13 particles with the Riesz repulsion 1/r⁶ in a periodic 3D cell

13 identical classical particles lie in a periodic cell of volume 13, which is the primitive cell of an fcc lattice. They and their images interact by v(r) = 1/r⁶. Enclose e₀, the least value of the energy per particle e.

Bounds, including those on the frustration, are rounded outwards (lower ones down, upper ones up). Gaps come from the printed bounds.

The edges are 2.639, 2.639, 2.639, and the wave exp(2πik·x) with indices (n₁ n₂ n₃) has k² = q/13.932, where q = 3n₁² + 3n₂² + 3n₃² − 2n₁n₂ − 2n₁n₃ − 2n₂n₃. Take Ewald's split v = s + w with s = ∫ exp(−τr²) τ² dτ/Γ(3) over τ > π, and let a hat denote the Fourier transform. Then e = b + ½ Σ s(r) + ½ Σ m ŵ(k). The first sum is over a particle's partners and images, averaged over particles, and the second over k ≠ 0, with m = |Σ exp(2πik·x)|²/169. The constant is b = [ŵ(0) − w(0)]/2 = 2.5839. Both sums are nonnegative, so e₀ ≥ 2.58.

A Bravais lattice fits if its reciprocal basis has integer indices with determinant ±13. The best found are:
basis | q | first three r (partners) | ½ Σ s | ½ Σ m ŵ | e, at most
(1 0 2) (2 −1 0) (1 3 1) | 11, 19, 19 | 0.974 (2), 1.015 (2), 1.055 (2) | 1.169 | 0.416 | 4.169
(1 −1 0) (2 3 2) (1 0 3) | 8, 19, 24 | 0.837 (2), 0.952 (2), 1.055 (2) | 2.68 | 0.76 | 6.03
(1 −1 0) (2 1 −1) (2 2 3) | 8, 20, 19 | 0.861 (2), 0.885 (2), 1.166 (2) | 2.71 | 0.76 | 6.06
(1 0 2) (1 −1 −1) (3 3 2) | 11, 11, 24 | 0.786 (2), 1.13 (2), 1.166 (2) | 3.187 | 0.618 | 6.39
The best of 304 numerical descents is lower by 0.240. A particle's nearest partners average 1.23 at 1.02, 2.46 at 1.03–1.04, 2.46 at 1.09–1.10, 2.46 at 1.13, 1.23 at 1.20 and 0.62 at 1.24, and its verified energy gives e₀ ≤ 3.929.

Following Delsarte and Yudin, move a function g(x) = Σ g_k cos(2πk·x)/13 from the first sum to the second. Both stay nonnegative if g lies below s summed over images and g_k ≥ −ŵ(k), and the bound rises by [g₀ − g(0)]/2. Linear programs find g, and Taylor bounds on boxes prove the inequality. Gaps are relative to the 1.35 between b and the upper bound. Unused waves have g_k = 0, so their ½ Σ m ŵ is dropped, which is listed for the best trial on the same scale. The relaxed (dual) optimum can give an unused wave an impossible m ≤ −0.002, and the first with k² < 5.5 is named.
q up to | waves | lower bound | gap | dropped | violated | seconds
4 | 14 | 3.078 | 63% | 26% | m(2 1 1) = −0.19 | 0.1
8 | 26 | 3.317 | 45% | 22% | m(2 2 2) = −0.059 | 0.1
16 | 64 | 3.445 | 36% | 13% | m(3 3 2) = −0.15 | 0.1
32 | 180 | 3.654 | 20% | under 0.1% | m(4 3 2) = −0.14 | 0.2
51 | 386 | 3.701 | 17% | under 0.1% | m(5 5 4) = −0.022 | 1.0
68 | 608 | 3.701 | 17% | under 0.1% | m(5 5 2) = −0.066 | 1.4
So 3.701 ≤ e₀ ≤ 3.929.

Some waves of the best certificate, with m averaged over those related by symmetry (uncertified; 0 means zero within the solvers' tolerance):
indices | number | q | k | ŵ | ŵ + g_k | m, relaxed | m, trial
(1 1 1) | 8 | 3 | 0.464 | 3.13 | 4.17 | 0 | 0.0024
(1 1 0) | 6 | 4 | 0.536 | 2.25 | 2.89 | 0 | 0.0018
(2 1 1) | 12 | 8 | 0.758 | 0.667 | 0.476 | 0 | 0.012
(2 2 1) | 24 | 11 | 0.889 | 0.284 | 0 | 0.021 | 0.027
(2 2 2) | 8 | 12 | 0.928 | 0.215 | 0 | 0.037 | 0.0095
(2 2 0) | 6 | 16 | 1.072 | 0.0729 | 0 | 0.26 | 0.12
(3 2 2) | 24 | 19 | 1.168 | 0.0330 | 0 | 0.27 | 0.30
(3 2 1) | 24 | 20 | 1.198 | 0.0254 | 0 | 0.17 | 0.17
(3 3 2) | 24 | 24 | 1.313 | 0.00905 | 0 | 0.0057 | 0.0030
Over all waves, and from unrounded values, the trial's ½ Σ (ŵ + g_k) m is 47% of the gap, with 18% from (1 1 1), and its pairs' s − g is the rest.

The infinite fcc crystal has e = 3.6135. This cell provably frustrates it, by between 0.087 and 0.32 per particle.